Temple's bound for Li₂He₂H₃¹²⁺ as a piece of the square lattice

Nuclei 1–7, of charges 3, 2, 1, 1, 1, 3, 2, are fixed in the xy plane at (0,1), (1,0), (1,1), (1,2), (2,2), (2,3) and (3,2), in units of 0.5. An electron in ℝ³, at distances r₁, …, r₇ from them, has H = −½Δ − 3/r₁ − 2/r₂ − 1/r₃ − 1/r₄ − 1/r₅ − 3/r₆ − 2/r₇ in atomic units. We enclose its ground energy E from a trial function's mean ⟨H⟩ and variance σ².

Bounds are rounded outwards (lower ones down, upper ones up), and gaps come from the printed numbers. Each basis's ⟨H⟩ and Eckart's numerator are rounded up, and ρ and Eckart's denominator down.

The point group C₂v makes the sites within {1,6}, {2,7} and {3,5} equivalent. The distances, which the sums use unrounded, are
site | to 1 | to 2 | to 3 | to 4 | to 5 | to 6 | to 7 | others' charge/distance, summed | ⟨H⟩ in its 1s orbital
1 | 0 | 0.707 | 0.5 | 0.707 | 1.12 | 1.41 | 1.58 | 10.5 | −14.6
2 | 0.707 | 0 | 0.5 | 1 | 1.12 | 1.58 | 1.41 | 11.4 | −12.2
3 | 0.5 | 0.5 | 0 | 0.5 | 0.707 | 1.12 | 1.12 | 17.9 | −10.2
4 | 0.707 | 1 | 0.5 | 0 | 0.5 | 0.707 | 1 | 16.5 | −10.2

The ground state has no node, so the group leaves it unchanged, and all trial functions below are invariant too. If ρ is at most the next level of that symmetry, then ⟨(H−E)(H−ρ)⟩ ≥ 0, so E ≥ ⟨H⟩ − σ²/(ρ − ⟨H⟩) once ⟨H⟩ < ρ. Birman–Schwinger with N Sturmian shells on each of the 7 sites and a bounded tail certifies these floors under the first three such levels:
N | lowest | second | third | time
2 | −21.1 | −17.0 | −15.2 | 20 ms
4 | −17.2 | −12.5 | −11.4 | 30 ms
6 | −16.8 | −11.8 | −10.9 | 60 ms
8 | −16.7 | −11.6 | −10.8 | 0.2 s
12 | −16.63 | −11.54 | −10.68 | 2.1 s
So take ρ = −11.6.

As a first trial function u, add up
10e^(−8rᵢ²) for i = 1,6;
−e^(−rᵢ²) + 4e^(−8rᵢ²) for i = 2,7;
4e^(−rᵢ²) + 8e^(−8rᵢ²) for i = 3,5;
−e^(−r₄²) + 7e^(−8r₄²).
With T = −½Δ and V = T − H, normalized u has ⟨T⟩ = 3.73, ⟨V⟩ = 19.99, ‖Tu‖² = 41.7, 2⟨Tu,Vu⟩ = 202.4 and ⟨V²⟩ = 445.2. So ⟨H⟩ is in [−16.27, −16.26] and σ² = ‖Hu‖² − ⟨H⟩² ≈ 41.7 − 202.4 + 445.2 − 264.5, from unrounded integrals, is at most 20.1, which gives E ≥ −16.27 − 20.1/4.66 ≥ −20.6.

Now give each site Gaussians with exponents 0.2×2.5ʲ, j = 0–31 for s, 1–10 for p, 1–6 for d and 2–4 for f, and keep their combinations of that symmetry; the interval integrals take 16 s. Temple uses the Ritz vector, and Lehmann's bound is Temple's maximized over the basis, which grows in j or in angular momentum, whichever gives the smaller σ². The split is the percentage of σ² within 0.04 of a site, from 0.04 to 0.4, and beyond 0.4 (uncertified).
basis | size | ⟨H⟩ | σ² ≤ | split | Temple | Lehmann | its gap/(−E)
s, j≤3 | 16 | −16.23 | 18.1 | 36/53/11 | −20.2 | −18.7 | 15%
s, j≤6 | 28 | −16.56 | 11.5 | 80/19/1 | −18.9 | −17.7 | 6.9%
s, j≤10 | 44 | −16.576 | 3.05 | 67/28/5 | −17.19 | −16.97 | 2.4%
s, j≤15 | 64 | −16.576 | 1.26 | 22/67/11 | −16.83 | −16.78 | 1.2%
sp, j≤15 | 134 | −16.6109 | 0.270 | 83/14/3 | −16.665 | −16.656 | 0.27%
sp, j≤20 | 154 | −16.6109 | 0.0691 | 35/52/13 | −16.625 | −16.624 | 0.079%
spd, j≤20 | 220 | −16.61170 | 0.0239 | 94/4/2 | −16.6165 | −16.6163 | 0.028%
spd, j≤25 | 240 | −16.611705 | 0.00381 | 63/27/10 | −16.61247 | −16.61240 | 0.0042%
spd, j≤31 | 264 | −16.611705 | 0.00169 | 17/61/22 | −16.61205 | −16.61198 | 0.0017%
spdf, j≤31 | 306 | −16.611713 | 0.000896 | 23/62/15 | −16.61190 | −16.61188 | 0.0010%
In the last row Temple's bound is 0.000896/5.01 ≈ 0.00018 under ⟨H⟩, and beats the Sturmian floor −16.63.

Raising the top exponent from 1.8×10⁷ to 1.8×10⁹ divides σ² by 6.3 and lifts Temple's bound by 0.0040, while the unrounded ⟨H⟩ moves by less than 10⁻⁹. A missing cusp costs variance in proportion to (charge × ψ)² at the site. The best ψ has |ψ| = 1.6 at {1,6}, |ψ| = 0.66 at {2,7}, |ψ| = 1.2 at {3,5} and |ψ| = 1.1 at {4}, which, counting every site, predicts shares of 86%, 7%, 5% and 2% (rounded to total 100%); within 0.04 of the sites, the row spd, j≤20 has 86%, 7%, 5% and 2%. In the row s, j≤6, Lehmann's vector cuts Temple's error, measured from −16.611713, 2.1-fold although only 78% of it is the wanted state; 15% is the last row's second Ritz state, at −11.5.

Leaving out some of the 306 functions moves the two unrounded bounds as follows:
left out | ⟨H⟩ rises by | Lehmann falls by
j>10 | 4.2×10⁻⁵ | 0.24
exponents up to 0.5 | 3.7×10⁻⁶ | 1.6×10⁻⁵
p | 0.0012 | 0.025
d | 0.00027 | 0.0039
f | 7.4×10⁻⁶ | 0.00010
those on {1,6} | 0.11 | 0.16
those on {2,7} | 0.0086 | 0.033
those on {3,5} | 0.0092 | 0.19
those on {4} | 0.0029 | 0.080

The second level's floor from N = 2, −17.0, is under E itself and can't serve as ρ. With ρ = −12.5 from N = 4, Temple's last gap would be 0.00022 in place of 0.00018. Ignoring symmetry, ρ couldn't exceed the first excited level, about −15.08 (uncertified), which would widen the gap at least 3.2-fold. Lehmann's method with two levels under ρ = −10.7 gives E ≥ −16.61185. Its floor for the second level of this symmetry, with the second Ritz value, puts that level in [−11.51240, −11.51176], which is [5.09931, 5.10009] above E. By Eckart's inequality, at most (⟨H⟩ − E)/(ρ − E) ≤ 0.00014/5.01 ≤ 2.8×10⁻⁵ of the last Ritz vector's squared norm lies outside the true state. Altogether −16.61185 ≤ E ≤ −16.611713.